Sharing the kinetic energy among the terms of the potential 4 ln r + 10r² + r⁶

In the continuum in three dimensions, H = −∇² + V(r) (ħ = 1, mass ½), with V(r) = 4 ln r + 10r² + r⁶. Bound the lowest level E for ℓ = 1, ℓ = 3 and ℓ = 5 by splitting H into three one-term problems. Errors, in brackets, are relative to the kinetic energy.

Bounds are rounded outwards (lower ones down, upper ones up), and the scaled levels ε are rounded down. Errors come from the printed numbers.

Give each term a share x of T = −∇². The lowest level of a sum is at least the sum of the lowest levels, which by scaling are 4[ε − ½ ln(4/x)] for 4 ln r, √10 √x ε for 10r² and x^(3/4) ε for r⁶. Each ε is the level for coefficients of unit size. It depends on λ, where the centrifugal term is (λ² − ¼)/r². For r², ε = 2 + 2λ. Validated node counts bound ε from below in the other cases. The best shares make ⟨T⟩ equal in the pieces' own ground states. Next, λ²/r² can have its own shares y, so that a piece's kinetic part is proportional to x(−d²/dr² − 1/(4r²)) + yλ²/r², and its own λ is λ√(y/x). The best y make the pieces agree on ⟨1/r²⟩ too. Moments are uncertified, as is a piece's slack, which is its energy in the true state minus its lowest level. Errors are measured from the middle of the true level's interval.

For ℓ = 1, λ = 1.5, and the true level has 15.49017 < E < 15.49018, ⟨T⟩ ≈ 10.0 and ⟨1/r²⟩ ≈ 2.68. With ε = 1.64114, 5 and 8.46549, equal shares give 1.59 + 9.13 + 3.71, or E ≥ 14.4 (11%), and ⟨T⟩ ≈ 6.00, 13.7 and 8.36. Shares 0.201, 0.633 and 0.166 give 0.583 + 12.580 + 2.202, or E ≥ 15.36 (1.3%), with ⟨T⟩ ≈ 9.95, 9.94 and 9.95, and ⟨1/r²⟩ ≈ 2.99, 2.65 and 2.36. With both kinds of share:
term | x | y | own λ | ε | level | ⟨1/r²⟩ | share of slack
4 ln r | 0.13 | 0.246 | 2.0634 | 1.86744 | 0.61673 | 2.68 | 36%
10r² | 0.64 | 0.62 | 1.4764 | 4.95275 | 12.52958 | 2.68 | 10%
r⁶ | 0.23 | 0.134 | 1.1449 | 6.90618 | 2.29368 | 2.68 | 54%
This sums to E ≥ 15.439 (0.51%), so y removes 61% of the error. The radial function r exp(−½(r/b)²) has ⟨H⟩ ≈ 2.5/b² + 1.406313 + 4 ln b + 25b² + 39.375b⁶. At b = 0.499 that is 10.04012 − 1.37428 + 6.22503 + 0.60789, so E ≤ 15.4988 (0.086%).

For ℓ = 3, λ = 3.5, and the true level has 31.6353 < E < 31.6354, ⟨T⟩ ≈ 18.9 and ⟨1/r²⟩ ≈ 1.18. With ε = 2.28414, 9 and 18.9027, equal shares give 4.17 + 16.43 + 8.29, or E ≥ 28.8 (15%), and ⟨T⟩ ≈ 6.00, 24.6 and 18.7. Shares 0.106, 0.572 and 0.322 give 1.875 + 21.525 + 8.080, or E ≥ 31.48 (0.82%), with ⟨T⟩ ≈ 18.9, 18.8 and 18.8, and ⟨1/r²⟩ ≈ 1.28, 1.19 and 1.11. With both kinds of share:
term | x | y | own λ | ε | level | ⟨1/r²⟩
4 ln r | 0.053 | 0.122 | 5.3102 | 2.64159 | 1.9188 | 1.18
10r² | 0.507 | 0.588 | 3.7692 | 124/13 | 21.4774 | 1.18
r⁶ | 0.44 | 0.29 | 2.8415 | 15.1785 | 8.2001 | 1.18
This sums to E ≥ 31.596 (0.21%), so y removes 75% of the error. The radial function r³ exp(−½(r/b)^2.2) has ⟨H⟩ ≈ 5.6917/b² + 2.33017 + 4 ln b + 35.642b² + 76.2633b⁶. At b = 0.548 that is 18.9531 − 0.0757 + 10.7034 + 2.0654, so E ≤ 31.647 (0.062%).

For ℓ = 5, λ = 5.5, and the true level has 48.6842 < E < 48.6843, ⟨T⟩ ≈ 29.3 and ⟨1/r²⟩ ≈ 0.802. With ε = 2.67263, 13 and 31.7192, equal shares give 5.72 + 23.73 + 13.91, or E ≥ 43.3 (18%), and ⟨T⟩ ≈ 6.00, 35.6 and 31.3. Shares 0.0684, 0.4936 and 0.438 give 2.553 + 28.882 + 17.078, or E ≥ 48.51 (0.59%), with ⟨T⟩ ≈ 29.2, 29.3 and 29.2, and ⟨1/r²⟩ ≈ 0.856, 0.818 and 0.775. With both kinds of share:
term | x | y | own λ | ε | level | ⟨1/r²⟩
4 ln r | 0.029 | 0.0763 | 8.9213 | 3.11143 | 2.5922 | 0.803
10r² | 0.39 | 0.5127 | 6.3061 | 14.6122 | 28.8568 | 0.803
r⁶ | 0.581 | 0.411 | 4.6259 | 25.8535 | 17.2049 | 0.803
This sums to E ≥ 48.653 (0.11%), so y removes 82% of the error. The radial function r⁵ exp(−½(r/b)^2.3) has ⟨H⟩ ≈ 9.48823/b² + 2.85388 + 4 ln b + 44.6519b² + 127.765b⁶. At b = 0.568 that is 29.4096 + 0.5913 + 14.4058 + 4.2904, so E ≤ 48.698 (0.047%).